A static Holstein distortion of the Kondo lattice model on the diamond chain at n = 1

Spin-½ electrons move on an infinite one-dimensional lattice with sites A, B, C, D, E and F in each cell. Each site i also has a localized spin ½, labelled i′. Each cell's bonds, with the far end's cell offset in brackets, are A–B, A–C, B–D, C–D, D–E, D–F, E–A(1), F–A(1). Coordination numbers are 4 for A and D, and 2 for B, C, E and F.

  H = −Σ_bonds t T_ij + Σ_sites J_K S_i·S_i′,

with q_i = n_i − 1, T_ij = Σ_σ (c†_iσ c_jσ + h.c.) and S_i the spin at i. Here t = 1 and J_K = 2. There is n = 1 electron per site, and e is the ground-state energy per site. A static distortion adds u n_i to H on B and C, and subtracts it on E and F, at an elastic cost Ku² per site, with |u| ≤ 4. For which K does the minimum of Φ = e(u) + Ku² provably lie at u ≠ 0, and where?

Bounds on e, Φ and |u| are rounded outwards (lower ones down, upper ones up), and the limits on K down. Gaps come from the printed numbers.

Lower bounds come from Anderson's argument. In a symmetry-averaged state equivalent terms have equal means, so one cell of H − μ Σ q_i has the same mean as any cluster operator h with the same total coefficient for each type of term. That mean is at least the lowest level of h over all particle numbers. The equivalent sites are A ~ D and B ~ C ~ E ~ F. At u ≠ 0 only the symmetries that keep the distortion count, so some types split. The coefficients are optimized on the sites B0 D0 E0, and then on A0 B0 C0 D0 E0, there with T_ij and S_i·S_j allowed on further pairs, in 2 s a point. Sites are named by position, so B1 is site B of cell 1. Upper bounds are from matrix-product states of bond dimension up to 56. The gap between the two is given relative to the energy 0.435 that the undistorted trial state gains over uncorrelated sites, filled at random so as to minimize just the on-site terms. At u = 0 these have energy −1.500.

At u = 0, with sites numbered from 1 as listed, the coefficients on three sites round to
  h = −8(T_12 + T_23)/2 + 4 S_2·S_2′ + 8(S_1·S_1′ + S_3·S_3′)/2.
With 0, 1, 2, … electrons the lowest levels are about 0.00, −7.76, −12.48, −14.570, −12.48, −7.76, 0.00. The proved minimum gives e ≥ −14.5701/6 ≥ −2.429.

At u = 2, the coefficients on three sites, at μ = 0, round to
  h = −4 T_12 − 4 T_23 + 4 S_2·S_2′ + 4 S_1·S_1′ + 4 S_3·S_3′ + 4 q_1 − 4 q_3.
The levels are about 0.00, −9.25, −14.99, −15.987, −14.99, −9.25, 0.00. The proved minimum gives e ≥ −15.9873/6 ≥ −2.665.

The table's other lower bounds, including all those on 5 sites, come from separate certificates that are not shown. Unless stated otherwise, what follows uses the better lower bound in each row.
u | lower bound, 3 sites | lower bound, 5 sites | upper bound | gap
0 | −2.429 | −2.027 | −1.935 | 21%
0.25 | −2.432 | −2.221 | – | –
0.5 | −2.442 | −2.229 | −1.943 | 66%
1 | −2.481 | −2.264 | −1.970 | 68%
1.5 | −2.549 | −2.328 | −2.033 | 68%
2 | −2.665 | −2.459 | −2.243 | 50%
2.5 | −2.869 | −2.692 | −2.518 | 40%
3 | −3.110 | −2.958 | −2.810 | 34%
4 | −3.654 | −3.536 | – | –

The lattice distorts if some trial state has Φ below the lower bound at u = 0:
  u = 0.5: −1.943 is too high
  u = 1: −1.970 is too high
  u = 1.5: (−2.027 + 2.033)/1.5² proves it for K < 0.002
  u = 2: (−2.027 + 2.243)/2² proves it for K < 0.054
  u = 2.5: (−2.027 + 2.518)/2.5² proves it for K < 0.078
  u = 3: (−2.027 + 2.810)/3² proves it for K < 0.087
So u ≠ 0 for every K < 0.087. The bound from three sites would reach K < 0.042. If the trial energy at u = 0 were exact, the limit would be 0.097.

A symmetry reverses u, and e is concave in u since H is linear in it. So between grid points e lies above the chords of the lower bounds. At K = 0.07 the best trial state has Φ ≤ −2.810 + 0.07 × 3² ≤ −2.180.
range of u | slope of the chord | Φ is at least | verdict
0 to 0.25 | −0.776 | −2.217 | possible
0.25 to 0.5 | −0.032 | −2.217 | possible
0.5 to 1 | −0.07 | −2.212 | possible
1 to 1.5 | −0.128 | −2.194 | possible
1.5 to 2 | −0.262 | −2.181 | possible
2 to 2.5 | −0.466 | −2.255 | possible
2.5 to 3 | −0.532 | −2.328 | possible
3 to 4 | −0.578 | −2.416 | possible
Solving for the crossings, and rounding outwards, leaves 0.2 ≤ |u| ≤ 1.37, 1.82 ≤ |u| ≤ 1.92 or 2 ≤ |u| ≤ 4.

At K = 0.048, u = 3 gives Φ ≤ −2.378, which leaves 2.43 ≤ |u| ≤ 4. At K = 0.1, u = 0 gives Φ ≤ −1.935, which leaves every u. At K = 0.4, u = 0 gives Φ ≤ −1.935, which leaves |u| ≤ 0.9.